Which occupied and virtual blocks of T1 and T2 matter: three C–C π bonds and one C–C σ bond of triacetylene with its C3–C4–C5 angle at 140°

Triacetylene (C₆H₂, SMILES C#CC#CC#C, with its heavy atoms numbered from the left), with its C3–C4–C5 angle set to 140°. It lies in the xy plane. Bond lengths in Å: C1–C2 1.21; C2–C3 1.35; C3–C4 1.22. We keep 8 electrons in 8 localized RHF/6-31G orbitals, and freeze the other 30. Filled in the mean field: 1 = σ(C2–C3), 2 = πz(C3–C4), 3 = π(C3–C4), 4 = πz(C1–C2). Empty: 5 = π*(C3–C4), 6 = πz*(C3–C4), 7 = πz*(C1–C2), 8 = σ*(C2–C3).

H = Σ h_pq E_pq + ½ Σ (pq|rs)(E_pq E_rs − δ_qr E_ps), where E_pq = a_p†a_q + b_p†b_q, and a and b annihilate up and down electrons. Our bounds are for this finite model, defined by these rounded integrals, with h_pq = h_qp, (pq|rs) = (qp|rs) = (rs|pq) and all others zero. Repulsion integrals under 15 were replaced by their mean field. All energies are in millihartree.
h11 = −3864, h22 = −2929, h33 = −2820, h44 = −2483, h55 = −2681, h66 = −2539, h77 = −2202, h88 = −2673, h13 = −8, h18 = 134, h24 = −160, h26 = −273, h27 = −65, h35 = −283, h46 = −77, h47 = 405, h58 = −11, h67 = 4
(11|11) = 741, (11|22) = 392, (11|33) = 351, (11|44) = 377, (11|55) = 432, (11|66) = 396, (11|77) = 417, (11|88) = 713, (22|22) = 462, (22|33) = 420, (22|44) = 221, (22|55) = 440, (22|66) = 473, (22|77) = 237, (22|88) = 404, (33|33) = 463, (33|44) = 203, (33|55) = 470, (33|66) = 441, (33|77) = 216, (33|88) = 363, (44|44) = 468, (44|55) = 233, (44|66) = 221, (44|77) = 479, (44|88) = 391, (55|55) = 513, (55|66) = 466, (55|77) = 250, (55|88) = 450, (66|66) = 510, (66|77) = 237, (66|88) = 410, (77|77) = 512, (77|88) = 436, (88|88) = 736
(12|12) = 27, (13|13) = 17, (14|14) = 22, (15|15) = 29, (16|16) = 26, (17|17) = 27, (18|18) = 157, (23|23) = 19, (26|26) = 131, (27|27) = 17, (28|28) = 17, (35|35) = 135, (36|36) = 17, (46|46) = 15, (47|47) = 136, (48|48) = 16, (56|56) = 20, (58|58) = 32, (68|68) = 25, (78|78) = 30
(11|24) = 48, (11|26) = 125, (11|35) = 122, (11|47) = −127, (11|67) = 42, (22|18) = −74, (22|27) = 44, (22|46) = 37, (22|47) = −48, (22|67) = 21, (33|18) = −67, (33|26) = −19, (33|27) = 39, (33|35) = −25, (33|46) = 35, (33|47) = −39, (44|18) = 73, (44|24) = 15, (44|26) = 43, (44|27) = −41, (44|35) = 42, (44|46) = −44, (55|18) = −86, (55|26) = 18, (55|27) = 38, (55|35) = 19, (55|46) = 34, (55|47) = −52, (55|67) = 24, (66|18) = −81, (66|27) = 45, (66|46) = 42, (66|47) = −47, (66|67) = 19, (77|18) = 84, (77|24) = 18, (77|26) = 51, (77|27) = −42, (77|35) = 49, (77|46) = −43, (88|24) = 45, (88|26) = 127, (88|35) = 125, (88|47) = −130, (88|67) = 49
(12|14) = 17, (12|16) = 25, (12|28) = −17, (12|68) = −24, (12|78) = −16, (13|15) = 21, (13|58) = −22, (14|17) = −23, (14|48) = 16, (14|78) = −24, (15|38) = −18, (15|58) = −28, (16|28) = −19, (16|68) = −24, (17|48) = −19, (17|78) = 27, (18|26) = −37, (18|27) = −33, (18|35) = −36, (18|46) = −24, (18|47) = −38, (23|56) = 18, (24|26) = 24, (24|35) = 19, (24|47) = −24, (26|35) = 104, (26|67) = 24, (28|68) = 19, (35|67) = 20, (38|58) = 18, (47|67) = −25, (48|78) = −20

We want the energy E of the lowest singlet to within 1.5, using only some blocks of the three-index conditions. A block takes each factor from one class of the mean field's orbitals: occupied (o), {1,2,3,4}; virtual (v), {5,6,7,8}. The variational 2-RDM (two-electron reduced density matrix) lower bound, or bootstrap, is a semidefinite program. Its unknowns are the one- and two-body moments (expectation values), and it minimizes ⟨H⟩ under conditions that the true state meets. The moments that it finds, the minimizer, need not be those of any state. They can be taken real, and averaged over spin rotations and the changes of orbitals' signs that leave H unchanged. We start with the sum rules ⟨N⟩ = 8, ⟨E_pq N⟩ = 8⟨E_pq⟩ and ⟨S²⟩ = 0, and with ⟨O†O⟩ ≥ 0 for every O that removes two electrons (the P condition), adds two (Q) or moves one (G). At each step we try further conditions, shortlist them, and from that list keep the cheapest that meets the target, or else the cheapest that gains at least nine tenths as much as the best. A new block can be a matrix of its own, or share one with other blocks, which adds the entries between them. If it joins the last matrix that we kept, we count only the rise in cost.

For orbital 1, say, α1 = a1†a1, β1 = b1†b1, α1′ = 1 − α1, n1 = E11, m1 = 2 − n1, and z1 projects on zero occupation. A configuration lists the number of electrons in each orbital. The upper bound comes from a truncated configuration-interaction (CI) trial state, here multireference CISD (up to two electrons moved from 22220000, 22200020 or 21121100), at −14476.10. Its main configurations, with their weights rounded down, are 22220000 91.5%, 22200020 2.5%, 21121100 2.0%, 22022000 1.3%, 20220200 1.1%, 02220002 0.30%. We build several such states with the help of full CI, which is affordable here, and pick one with a small error. Full CI also guides the search, by showing how much is left to gain. Numbers are computed in floating point unless they are called proved. Proved bounds are rounded outwards. Unproved energies and gains can be off by 1 in their last digit, as we round them so that they add up. Working uses the printed numbers, an expectation value given without working uses the unrounded moments, and a 0 may be a small number rounded.

Step 1. P, Q and G give −14491.32, which leaves a gap of 15.22. We show a few of the moments, rounded, in units of 10⁻³. We mostly pick ones that differ a lot from the trial state's, or that a test below depends on.
moment | meaning | trial state | minimizer
z1 | σ(C2–C3) empty | 4 | 8
m1n8 | holes in σ(C2–C3) times electrons in σ*(C2–C3) | 17 | 34
m3n5 | holes in π(C3–C4) times electrons in π*(C3–C4) | 82 | 109
m4n5 | holes in πz(C1–C2) times electrons in π*(C3–C4) | 3 | 51
n5n7 | electrons in π*(C3–C4) times electrons in πz*(C1–C2) | 3 | 50
E53² | a pair from π(C3–C4) to π*(C3–C4) | −234 | −270
E31E85 | electrons from σ(C2–C3) to π(C3–C4) and from π*(C3–C4) to σ*(C2–C3) | 13 | 24
Against the trial state, the minimizer changes the terms of H that move no electrons by +22.2. Among the others, it saves most on moving a pair from π(C3–C4) to π*(C3–C4) (−4.9), then a pair from σ(C2–C3) to σ*(C2–C3) (−3.9), then two electrons from πz(C3–C4) and π(C3–C4) to π*(C3–C4) and πz*(C3–C4) (−3.8).
With K = n5 + n6 + n7 + n8 electrons excited, ⟨K(K − 1)⟩/⟨K⟩ would be 1 for double excitations alone. It is 1.12 in the trial state and 2.24 in the minimizer, whose excitations come in larger bunches.

To find the numbered tests, we scan thousands of simple three-index inequalities at the minimizer, and pick a few that it breaks, favouring short ones with a large estimated gain.

Erdahl's T1 condition is ⟨O†O + OO†⟩ ≥ 0 for any sum O of products of three annihilators. The three-body terms cancel.
(1) This tests the amplitude for moving a pair from σ(C2–C3) to π*(C3–C4) with the T1 operators u = b1a3a5, v = a1b1a8 and w = a5b5a8, writing (u,v) for ⟨u†v + vu†⟩.
(u,u) = ⟨β1α3α5 + β1′α3′α5′⟩ = ⟨α5 + β1′α3′ − β1′α5 − α3′α5⟩ = 33 + 5 − 5 − 33 = 0
(v,v) = ⟨α1β1α8 + α1′β1′α8′⟩ = ⟨α8 + α1′β1′ − α1′α8 − β1′α8⟩ = 9 + 8 − 9 − 8 = 0
(w,w) = ⟨α5β5α8 + α5′β5′α8′⟩ = ⟨1 − α5 − β5 − α8 + α5β5 + α5α8 + β5α8⟩ = 1000 − 33 − 33 − 9 + 21 + 4 + 4 = 954
(u,v) = ⟨−a1†a8†a5a3⟩ = 0
(u,w) = ⟨a8†b5†b1a3⟩ = 35
(v,w) = ⟨a5†b5†b1a1⟩ = −42
For O = 15u − 14v − w, (O,O) = 225(0) + 196(0) + 954 − 420(0) − 30(35) + 28(−42) = −1272, which is impossible. The trial state gives 463.

T2 is like T1, but for products of a creator followed by two annihilators.
(2) This tests the amplitude for moving two electrons from σ(C2–C3) and π*(C3–C4) to π(C3–C4) and σ*(C2–C3) with the T2 operators u = b1†a1a8, v = b2†a1a6 and w = b3†a1a5.
(u,u) = ⟨α1β1′α8 + α1′β1α8′⟩ = ⟨α1′ − α1′β1′ − α1′α8 + β1′α8⟩ = 9 − 8 − 9 + 8 = 0
(v,v) = ⟨α1β2′α6 + α1′β2α6′⟩ = ⟨α1′ − α1′β2′ − α1′α6 + β2′α6⟩ = 9 − 6 − 5 + 19 = 17
(w,w) = ⟨α1β3′α5 + α1′β3α5′⟩ = ⟨α1′ − α1′β3′ − α1′α5 + β3′α5⟩ = 9 − 5 − 5 + 22 = 21
(u,v) = ⟨−a8†b2†b1a6⟩ = −5
(u,w) = ⟨−a8†b3†b1a5⟩ = −6
(v,w) = ⟨−a6†b3†b2a5⟩ = −1
For O = 5u + v + w, (O,O) = 25(0) + 17 + 21 + 10(−5) + 10(−6) + 2(−1) = −74, which is impossible. The trial state gives 21.4.

A condition's cost is its number of Lagrange multipliers: one for an equation or inequality, and r(r + 1)/2 for each spin block with r rows, which makes 6304 for P, Q and G. Its least eigenvalue is that of its matrix at the current minimizer, in the moments' units, with a row for each distinct product of operators. Its gain is the rise in the bound when we add it and solve again.
condition | cost | least eigenvalue | gain
T1 on ooo | 220 | 926 | 0.00
T1 on oov | 2380 | −5.7 | 4.11
T1 on ovv | 2380 | −5.2 | 3.81
T1 on vvv | 220 | 928 | 0.00
T2 on o†oo | 2380 | −0.69 | 0.02
T2 on o†ov | 10336 | −5.7 | 4.19
T2 on o†vv | 2380 | 920 | 0.00
T2 on v†oo | 2380 | 920 | 0.00
T2 on v†ov | 10336 | −5.7 | 3.50
T2 on v†vv | 2380 | −1.3 | 0.11
We keep T1 on oov, and the gap falls to 11.11.

Step 2. The unit is now 10⁻⁴.
moment | meaning | trial state | minimizer
z1 | σ(C2–C3) empty | 36 | 71
m1n8 | holes in σ(C2–C3) times electrons in σ*(C2–C3) | 174 | 283
m4n5 | holes in πz(C1–C2) times electrons in π*(C3–C4) | 27 | 471
n5n7 | electrons in π*(C3–C4) times electrons in πz*(C1–C2) | 30 | 476
E52E63 | electrons from πz(C3–C4) to π*(C3–C4) and from π(C3–C4) to πz*(C3–C4) | 1292 | 1587
⟨K(K − 1)⟩/⟨K⟩ is 2.18, against 1.12 in the trial state.

(3) This tests the amplitude for moving a pair from π(C3–C4) to σ*(C2–C3) with the T1 operators u = a1a8b8, v = a3a5b8 and w = a1a3b3.
(u,u) = ⟨α1α8β8 + α1′α8′β8′⟩ = ⟨α1′ − α1′α8 − α1′β8 + α8β8⟩ = 77 − 75 − 67 + 62 = −3, which is already impossible
(v,v) = ⟨α3α5β8 + α3′α5′β8′⟩ = ⟨α3′ − α3′α5 − α3′β8 + α5β8⟩ = 320 − 308 − 31 + 26 = 7
(w,w) = ⟨α1α3β3 + α1′α3′β3′⟩ = ⟨1 − α1′ − α3′ − β3′ + α1′α3′ + α1′β3′ + α3′β3′⟩ = 10000 − 77 − 320 − 320 + 40 + 44 + 207 = 9574
(u,v) = ⟨a1†a8†a5a3⟩ = 3
(u,w) = ⟨a8†b8†b3a3⟩ = 319
(v,w) = ⟨−a5†b8†b3a1⟩ = −268
For O = 20u − 14v − w, (O,O) = 400(−3) + 196(7) + 9574 − 560(3) − 40(319) + 28(−268) = −12198, which is impossible. The trial state gives 7367.

(4) This tests the amplitude for moving two electrons from σ(C2–C3) and πz*(C1–C2) to πz(C1–C2) and σ*(C2–C3) with the T2 operators u = b1†a1a8, v = b2†a1a6 and w = b4†a1a7.
(u,u) = ⟨α1β1′α8 + α1′β1α8′⟩ = ⟨α1′ − α1′β1′ − α1′α8 + β1′α8⟩ = 77 − 71 − 75 + 67 = −2, which is already impossible
(v,v) = ⟨α1β2′α6 + α1′β2α6′⟩ = ⟨α1′ − α1′β2′ − α1′α6 + β2′α6⟩ = 77 − 47 − 43 + 174 = 161
(w,w) = ⟨α1β4′α7 + α1′β4α7′⟩ = ⟨α1′ − α1′β4′ − α1′α7 + β4′α7⟩ = 77 − 41 − 38 + 308 = 306
(u,v) = ⟨−a8†b2†b1a6⟩ = −41
(u,w) = ⟨−a8†b4†b1a7⟩ = −55
(v,w) = ⟨−a7†b2†b4a6⟩ = −19
For O = 6u + v + w, (O,O) = 36(−2) + 161 + 306 + 12(−41) + 12(−55) + 2(−19) = −795, which is impossible. The trial state gives 282.

From here on we list a block on its own only if its least eigenvalue is negative, and among the six lowest for single blocks. We try only a few shared matrices: up to five that add a block to the last matrix that we kept and, from step 3, up to two that pair new blocks of the other type, T1 or T2. Where there are more to choose from, we compare their least eigenvalues, and favour low ones. We solve with 12 conditions, and list 7.
condition | cost | least eigenvalue | gain
T1 on ovv | 2380 | −28 | 1.73
T2 on o†oo | 2380 | −3.2 | 0.02
T2 on o†ov | 10336 | −32 | 2.04
T2 on v†ov | 10336 | −25 | 1.02
T1 on oov and ooo in one matrix | 1596 | −15 | 0.32
T1 on oov and ovv in one matrix | 7052 | −43 | 3.53
T1 on oov and vvv in one matrix | 1596 | −30 | 1.23
We keep T1 on oov and ovv in one matrix, and the gap falls to 7.58.

Step 3.
moment | meaning | trial state | minimizer
z1 | σ(C2–C3) empty | 36 | 63
m1n8 | holes in σ(C2–C3) times electrons in σ*(C2–C3) | 174 | 237
m4n5 | holes in πz(C1–C2) times electrons in π*(C3–C4) | 27 | 369
n5n7 | electrons in π*(C3–C4) times electrons in πz*(C1–C2) | 30 | 372
E52E63 | electrons from πz(C3–C4) to π*(C3–C4) and from π(C3–C4) to πz*(C3–C4) | 1292 | 1541
⟨K(K − 1)⟩/⟨K⟩ is 1.92, against 1.12 in the trial state.

(5) This tests the amplitude for moving a pair from π(C3–C4) to π*(C3–C4) with the T1 operators u = a1a8b8, v = a1a5b5 and w = a1a3b3.
(u,u) = ⟨α1α8β8 + α1′α8′β8′⟩ = ⟨α1′ − α1′α8 − α1′β8 + α8β8⟩ = 80 − 64 − 55 + 43 = 4
(v,v) = ⟨α1α5β5 + α1′α5′β5′⟩ = ⟨α1′ − α1′α5 − α1′β5 + α5β5⟩ = 80 − 26 − 27 + 171 = 198
(w,w) = ⟨α1α3β3 + α1′α3′β3′⟩ = ⟨1 − α1′ − α3′ − β3′ + α1′α3′ + α1′β3′ + α3′β3′⟩ = 10000 − 80 − 308 − 308 + 24 + 28 + 189 = 9545
(u,v) = ⟨a8†b8†b5a5⟩ = −3
(u,w) = ⟨a8†b8†b3a3⟩ = 182
(v,w) = ⟨a5†b5†b3a3⟩ = −1219
For O = 16u − 6v − w, (O,O) = 256(4) + 36(198) + 9545 − 192(−3) − 32(182) + 12(−1219) = −2179, which is impossible. The trial state gives 2318.

(6) This tests the amplitude for moving two electrons from σ(C2–C3) and πz*(C1–C2) to πz(C1–C2) and σ*(C2–C3) with the T2 operators u = b1†a1a8, v = b3†a1a5 and w = b4†a1a7.
(u,u) = ⟨α1β1′α8 + α1′β1α8′⟩ = ⟨α1′ − α1′β1′ − α1′α8 + β1′α8⟩ = 9
(v,v) = ⟨α1β3′α5 + α1′β3α5′⟩ = ⟨α1′ − α1′β3′ − α1′α5 + β3′α5⟩ = 200
(w,w) = ⟨α1β4′α7 + α1′β4α7′⟩ = ⟨α1′ − α1′β4′ − α1′α7 + β4′α7⟩ = 300
(u,v) = ⟨−a8†b3†b1a5⟩ = −40
(u,w) = ⟨−a8†b4†b1a7⟩ = −49
(v,w) = ⟨−a7†b3†b4a5⟩ = −20
For O = 6u + v + w, (O,O) = 36(9) + 200 + 300 + 12(−40) + 12(−49) + 2(−20) = −284, which is impossible. The trial state gives 275.

We solve with 12 conditions, and list 6.
condition | cost | least eigenvalue | gain
T2 on o†ov | 10336 | −15 | 0.77
T2 on v†ov | 10336 | −11 | 0.47
T1 on oov, ovv and ooo in one matrix | 2972 | −29 | 1.33
T1 on oov, ovv and vvv in one matrix | 2972 | −22 | 1.42
T2 on o†ov and v†oo in one matrix | 22444 | −51 | 1.39
T2 on o†vv and v†ov in one matrix | 22444 | −50 | 1.22
We keep T1 on oov, ovv and vvv in one matrix, and the gap falls to 6.16.

Step 4.
moment | meaning | trial state | minimizer
m3m4 | holes in π(C3–C4) times holes in πz(C1–C2) | 28 | 407
m3n7 | holes in π(C3–C4) times electrons in πz*(C1–C2) | 30 | 404
m4n5 | holes in πz(C1–C2) times electrons in π*(C3–C4) | 27 | 390
E53² | a pair from π(C3–C4) to π*(C3–C4) | −2339 | −2538
E62E53 | electrons from πz(C3–C4) to πz*(C3–C4) and from π(C3–C4) to π*(C3–C4) | −2901 | −3123
Against the trial state, the minimizer changes the terms of H that move no electrons by +12.9. Among the others, it saves most on moving two electrons from πz(C3–C4) and π(C3–C4) to π*(C3–C4) and πz*(C3–C4) (−4.6), then a pair from π(C3–C4) to π*(C3–C4) (−2.7), then an electron from πz*(C3–C4) to πz*(C1–C2) (−1.8).
⟨K(K − 1)⟩/⟨K⟩ is 1.87, against 1.12 in the trial state.

We solve with 10 conditions, and list 5.
condition | cost | least eigenvalue | gain
T2 on o†ov | 10336 | −12 | 0.65
T2 on v†ov | 10336 | −5.9 | 0.18
T1 on oov, ovv, vvv and ooo in one matrix | 3388 | −12 | 0.68
T2 on o†vv and v†ov in one matrix | 22444 | −52 | 0.52
T2 on o†ov and v†oo in one matrix | 22444 | −51 | 0.93
We keep T2 on o†ov and v†oo in one matrix, and the gap falls to 5.23.

Step 5.
moment | meaning | trial state | minimizer
m3m4 | holes in π(C3–C4) times holes in πz(C1–C2) | 28 | 157
m3n7 | holes in π(C3–C4) times electrons in πz*(C1–C2) | 30 | 165
n5n7 | electrons in π*(C3–C4) times electrons in πz*(C1–C2) | 30 | 173
E53² | a pair from π(C3–C4) to π*(C3–C4) | −2339 | −2530
E62E53 | electrons from πz(C3–C4) to πz*(C3–C4) and from π(C3–C4) to π*(C3–C4) | −2901 | −3129
⟨K(K − 1)⟩/⟨K⟩ is 1.48, against 1.12 in the trial state.

We solve with 9 conditions, and list 5.
condition | cost | least eigenvalue | gain
T2 on v†ov | 10336 | −2.2 | 0.02
T2 on o†ov, v†oo and o†oo in one matrix | 16780 | −2.1 | 0.09
T2 on o†ov, v†oo and o†vv in one matrix | 16780 | −0.99 | 0.02
T2 on o†ov, v†oo and v†ov in one matrix | 40544 | −4.4 | 0.16
T2 on o†ov, v†oo and v†vv in one matrix | 16780 | −24 | 1.04
We keep T2 on o†ov, v†oo and v†vv in one matrix, and the gap falls to 4.19.

Step 6.
moment | meaning | trial state | minimizer
m3 | holes in π(C3–C4) | 534 | 606
n5 | electrons in π*(C3–C4) | 531 | 600
n6 | electrons in πz*(C3–C4) | 521 | 572
E53² | a pair from π(C3–C4) to π*(C3–C4) | −2339 | −2528
E62E53 | electrons from πz(C3–C4) to πz*(C3–C4) and from π(C3–C4) to π*(C3–C4) | −2901 | −3036

We solve with 7 conditions, and list 3.
condition | cost | least eigenvalue | gain
T2 on o†ov, v†oo, v†vv and o†oo in one matrix | 21452 | −6.5 | 0.69
T2 on o†ov, v†oo, v†vv and o†vv in one matrix | 21452 | −3.5 | 0.09
T2 on o†ov, v†oo, v†vv and v†ov in one matrix | 50272 | −17 | 0.75
We keep T2 on o†ov, v†oo, v†vv and o†oo in one matrix, and the gap falls to 3.50.

Step 7.
moment | meaning | trial state | minimizer
m3 | holes in π(C3–C4) | 534 | 585
n5 | electrons in π*(C3–C4) | 531 | 580
n6 | electrons in πz*(C3–C4) | 521 | 569
E53² | a pair from π(C3–C4) to π*(C3–C4) | −2339 | −2467
E62E53 | electrons from πz(C3–C4) to πz*(C3–C4) and from π(C3–C4) to π*(C3–C4) | −2901 | −2983
Against the trial state, the minimizer changes the terms of H that move no electrons by +8.8. Among the others, it saves most on moving a pair from π(C3–C4) to π*(C3–C4) (−1.7), then two electrons from πz(C3–C4) and π(C3–C4) to π*(C3–C4) and πz*(C3–C4) (−1.7), then a pair from πz(C3–C4) to πz*(C3–C4) (−1.1).

We solve with 5 conditions, and list 2.
condition | cost | least eigenvalue | gain
T2 on o†ov, v†oo, v†vv, o†oo and o†vv in one matrix | 26124 | −1.6 | 0.09
T2 on o†ov, v†oo, v†vv, o†oo and v†ov in one matrix | 60000 | −14 | 1.21
We keep T2 on o†ov, v†oo, v†vv, o†oo and v†ov in one matrix, and the gap falls to 2.29.

We stop here, at our limit of seven steps.

T2′ extends T2 by letting each of its two squares add its own single annihilators, on any of the same orbitals, to O.
These seven additions cost 133080, and fall short of the target. Leaving out each matrix in turn would lose 0.01 and 3.87. For comparison, P, Q and G would leave 5.48 with all of T1 at a cost of 15792, or 1.79 with all of T2′ at a cost of 164856.

For the conditions that we kept, the Lagrange multipliers write H as a constant plus terms with nonnegative expectation values (a sum-of-squares certificate, too long to print). Rounding them and the trial state, checking in exact arithmetic and rounding the result outwards proves −14478.39 ≤ E ≤ −14476.09.
Evaluating the certificate in the trial state shows where the remaining gap is, rounded so as to add up: 0.04 in P, 0.11 in Q, 0.70 in G, 0.06 in T1 on oov, ovv and vvv in one matrix and 1.38 in T2 on o†ov, v†oo, v†vv, o†oo and v†ov in one matrix. Full CI gives −14477.02, so 0.92 of the gap is the trial state's own error.